Is there a gap in a chain of 4 species with biased exchange?

Each site of an infinite chain has the states |0⟩, |1⟩, |2⟩, |3⟩, and H = Σhᵢ, where hᵢ acts on 2 consecutive sites as P₁ + P₂ + P₃ + P₄ + P₅ + P₆ + (1/2)P₇, with orthogonal projectors on
P₁: 2|01⟩ − 3|10⟩
P₂: |02⟩ − 3|20⟩
P₃: |03⟩ − 2|30⟩
P₄: 2|12⟩ − 3|21⟩
P₅: |13⟩ − 2|31⟩
P₆: 2|23⟩ − 3|32⟩
P₇: the span of |11⟩, |33⟩
Bound Δ, the infimum of the positive spectrum over all finite defects and domain walls between zero-energy states.

All bounds are rounded outwards (lower ones down, upper ones up). The percentage width comes from the printed bounds, as does the factor after “at least”, which is rounded down.

The moves conserve the counts N(1), N(2) and N(3). Up to period 3, the repeating patterns on which no term acts are 0 and 2.

Upper bounds. H maps a finite defect in such patterns only to other shapes and positions of it, and any positive level among these is at least Δ (z is the Bloch phase per step, tried at ±1). A search of hundreds of defects for low levels gave these examples:
- …000 2 000… only hops, in steps of 1. On it 10H = 10 − 3z − 3z⁻¹. At z = 1 this is 2/5.
- …000 3 000… only hops, in steps of 1. On it 5H = 5 − 2z − 2z⁻¹. At z = 1 this is 1/5.
- …000 1 000… only hops, in steps of 1. On it 13H = 13 − 6z − 6z⁻¹. At z = 1 this is 1/13.

On 3 sites, h₁+h₂ splits the strings on which it acts into connected classes. Those with the lowest nonzero levels are:
001 010 100 (and 2 more with this spectrum): [[4,−6,0], [−6,13,−6], [0,−6,9]]/13, eigenvalues 0, 7/13, 19/13
003 030 300: [[1,−2,0], [−2,5,−2], [0,−2,4]]/5, eigenvalues 0, 3/5, 7/5
011 101 110 (and 2 more with this spectrum): [[21,−12,0], [−12,26,−12], [0,−12,31]]/26, characteristic polynomial (x − 1)(676x² − 1352x + 363), eigenvalues (26 − √313)/26, 1, (26 + √313)/26
013 031 103 130 301 310: [[33,−26,−30,0,0,0], [−26,65,0,0,−26,0], [−30,0,58,−26,0,0], [0,0,−26,65,0,−26], [0,−26,0,0,72,−30], [0,0,0,−26,−30,97]]/65, eigenvalues 0, 3/5 (×2), 7/5 (×2), 2
033 303 330 (and 2 more with this spectrum): [[7,−4,0], [−4,10,−4], [0,−4,13]]/10, characteristic polynomial (x − 1)(100x² − 200x + 59), eigenvalues (10 − √41)/10, 1, (10 + √41)/10
123 132 213 231 312 321: [[40,−30,−30,0,0,0], [−30,58,0,0,−26,0], [−30,0,58,−26,0,0], [0,0,−26,72,0,−30], [0,−26,0,0,72,−30], [0,0,0,−30,−30,90]]/65, characteristic polynomial x(x − 2)(169x² − 338x + 140)², eigenvalues 0, (13 − √29)/13 (×2), (13 + √29)/13 (×2), 2

A short certificate, checked exactly, is M = {h₁,h₂} + ΣᵢΣ_P aᵢ(P) g(P) Pᵢ ≥ 0, where h = Σg(P) P:
projector | g | a₁, a₂ | g − Σa
P₁, P₆ | 1 | 0.55, 0.39 | 0.06
P₂ | 1 | 0.5, 0.44 | 0.06
P₃ | 1 | 0.6, 0.34 | 0.06
P₄, P₅ | 1 | 0.4, 0.54 | 0.06
P₇ | 1/2 | 0.22, 0.22 | 0.06
The anticommutators have total weight 1 at distance 1, as in H², and farther terms commute and have products ≥ 0. So the translates of M add up to at most H² − 0.06H, and Δ ≥ 0.06.

Lower bounds. Let εₘ be the least nonzero level of m consecutive terms with open ends. Terms more than 1 apart commute, so their products are ≥ 0, and ‖h‖ ≤ 1. Squaring the block and adding its translates, as Knabe did, then gives Δ ≥ (mεₘ − 1)/(m − 1), which no length below makes positive. Gosset and Mozgunov's weights j(m + 1 − j) on the terms give (35/32)(ε₅ − 1/7) at m = 5. More flexibly, a semidefinite program makes Σᵢⱼhᵢhⱼ/(m − |i − j|) − γΣhᵢ/m + Y⊗1 − 1⊗Y ≥ 0 on the block, where Y acts on the excited states of m − 1 terms, within each class of strings that they connect. Over all translates Y cancels and only distant products are missing, so H² ≥ γH and Δ ≥ γ.
m | largest matrix | εₘ ≥ | in the class of | Gosset–Mozgunov | unknowns in Y | γ | seconds
2 | 6 | 0.3195 | 011 | none | 8 | 0.0672 | 0.1
3 | 24 | 0.2304 | 0112 | none | 116 | 0.0738 | 0.2
4 | 60 | 0.1846 | 00112 | none | 1358 | 0.0756 | 2
5 | 180 | 0.1557 | 001122 | 0.0140 | – | not run | 0.3

What mattered at m = 4. Each version of that inequality is limited by a worst block state (uncertified), whose products at distance 0, 1, … add up to about the best γ, in units of its energy. With Y = 0 it has 15, 33, 35, 17% of its energy on successive terms (averaged over degenerate states), whereas Y forces equal shares.
version | % of its energy in the leading parts of h | products by distance | γ
Y = 0 | P₇: 43.9, P₁: 18.7, P₄: 18.7, P₆: 18.7 | 0.7806, −0.7807, 0.0003, ≈0 | 0.000235
no products beyond distance 1 | P₁: 37, P₄: 37, P₇: 26, the rest: <1 | 0.8668, −0.7944 | 0.0724
full | P₁: 42, P₄: 42, P₇: 16, the rest: <1 | 0.9182, −0.8436, 0.0008, 0.0003 | 0.0756

So 0.0756 ≤ Δ ≤ 1/13, a width of 1.7% of the upper bound. The level ε₅ exceeds Δ by a factor of at least 2.0.